Temple's bound with a proved gap for a 10-site piece of the triangular lattice in the Hubbard model

The sites, with one orbital each, lie on a triangular grid:

 1   2   3   4
   5       6   7
     8   9
      10

The 14 nearest-neighbour bonds are 1–2–3–4, 6–7, 8–9–10, 1–5, 2–5, 3–6, 4–6, 4–7, 5–8, 6–9 and 8–10. The Hamiltonian is H = −t Σ hᵢⱼ + U Σ nᵢ↑nᵢ↓, where hᵢⱼ = Σσ (c†ᵢσ cⱼσ + h.c.) hops along a bond. Here t = 1 and U = 8, so energies are in units of t.

With four electrons and total spin 0, this finite lattice model has 825 multiplets, with energies E₀ ≤ E₁ ≤ …. We bound E₀ from both sides, using only products of the Hamiltonian with vectors.

Bounds are rounded outwards: lower ones (including Temple's ρ) down, and upper ones (the mean energies) up. Differences and percentages come from the printed numbers.

Temple's inequality says that a state with mean energy m and variance σ² gives E₀ ≥ m − σ²/(ρ − m), provided that m < ρ ≤ E₁. It follows from ⟨(H − E₀)(H − ρ)⟩ ≥ 0. A Ritz value for E₁ is an upper bound, so it can't serve as ρ. But the repulsion is positive, so no level Eⱼ falls as U grows, and at U = 0 all are known. The one-electron levels are −2.9370, −2.1996, −1.8794, −0.2186, 0.3473, 0.6208, 1, 1.5321, 1.6124 and 2.1220. Listing their occupations from the lowest up, the free singlets begin:

level | occupations | energy
E₀ | 22 | −10.2732
E₁ | 211 | −9.9530
E₂ | 202 | −9.6328
E₃ | 121 | −9.2156
E₄ | 112 | −8.8954
E₅ | 2101 | −8.2922

The free E₁ gives ρ = −9.953, but at U = 8 the best trial state has m = −8.766249, which is above it. So start from E₅ ≥ −8.293 and raise U in steps, with the start and the steps planned from the numerical low spectrum up to the final U. Eⱼ ≥ x means that at most j levels lie below x, so finding i of them in a window under x leaves at most j − i below the window, there and at all larger U. Residuals verify each value to 10⁻⁴ (0.02 s in all, without the planning).

U | known | eigenvalues found below that | conclusion
1.4 | E₅ ≥ −8.293 | −8.3066 | E₄ ≥ −8.307
2.5 | E₄ ≥ −8.307 | −8.3135 | E₃ ≥ −8.314
4.9 | E₃ ≥ −8.314 | −8.3261 | E₂ ≥ −8.327
8 | E₂ ≥ −8.327 | −8.3448 | E₁ ≥ −8.345

So ρ = −8.345 is valid at U = 8, whereas such a chain from E₃ or E₄ is estimated to end near −9.24 or −8.92. The trial states are Lanczos vectors grown from the free ground singlet, which has Σ⟨nᵢ↑nᵢ↓⟩ = 0.0224 + 0.0258 + 0.0335 + 0.0816 + 0.0761 + 0.1059 + 0.0328 + 0.0477 + 0.0149 + 0.0096 = 0.4503, and so m ≈ −10.2732 + 8×0.4503. The tridiagonal matrix begins with −6.67, 4.19, 12.40, −0.34, 3.57 on its diagonal and 4.66, 5.08, 7.95, 4.57 beside it. Lehmann's bound is Temple's for the vector of the same Krylov space that makes it highest. Widths are shares of the 2.10 that m gains in all.

Lanczos steps | m ≥ E₀ | σ² | ρ − m | Temple | width | Lehmann | width
0 | −6.670 | 21.7 | −1.675 | no bound | – | no bound | –
1 | −8.3969 | 3.11 | 0.0519 | −68.4 | 2857% | −67.1 | 2795%
2 | −8.5574 | 0.518 | 0.2124 | −11.00 | 116% | −10.66 | 100%
3 | −8.658 | 0.401 | 0.313 | −9.94 | 61% | −9.37 | 34%
4 | −8.706 | 0.201 | 0.361 | −9.27 | 27% | −9.00 | 14%
6 | −8.746 | 0.0533 | 0.401 | −8.88 | 6.4% | −8.813 | 3.2%
8 | −8.7564 | 0.0225 | 0.4114 | −8.812 | 2.6% | −8.775 | 0.89%
10 | −8.7623 | 0.0156 | 0.4173 | −8.800 | 1.8% | −8.7691 | 0.32%
12 | −8.7648 | 0.00499 | 0.4198 | −8.777 | 0.58% | −8.7674 | 0.12%
15 | −8.76586 | 0.000973 | 0.42086 | −8.7682 | 0.11% | −8.76637 | 0.024%
20 | −8.766234 | 0.000091 | 0.421234 | −8.76646 | 0.011% | −8.766252 | 0.00086%
25 | −8.766249 | 0.0000014 | 0.421249 | −8.766253 | 0.00019% | −8.766251 | 0.000095%

Taking E₀ ≈ −8.766249, after six steps the upper bound is off by 0.020 and Temple's by 0.11. The inequality allows the admixed states to sit at ρ, 0.421 above E₀, while their typical excitation energy σ²/(m − E₀) is 0.0533/0.020 ≈ 2.7. Temple's last bound is −8.766253, and Lehmann's best gives −8.766251 ≤ E₀ ≤ −8.766249. This singlet is nondegenerate, with the next at least 0.421249 higher.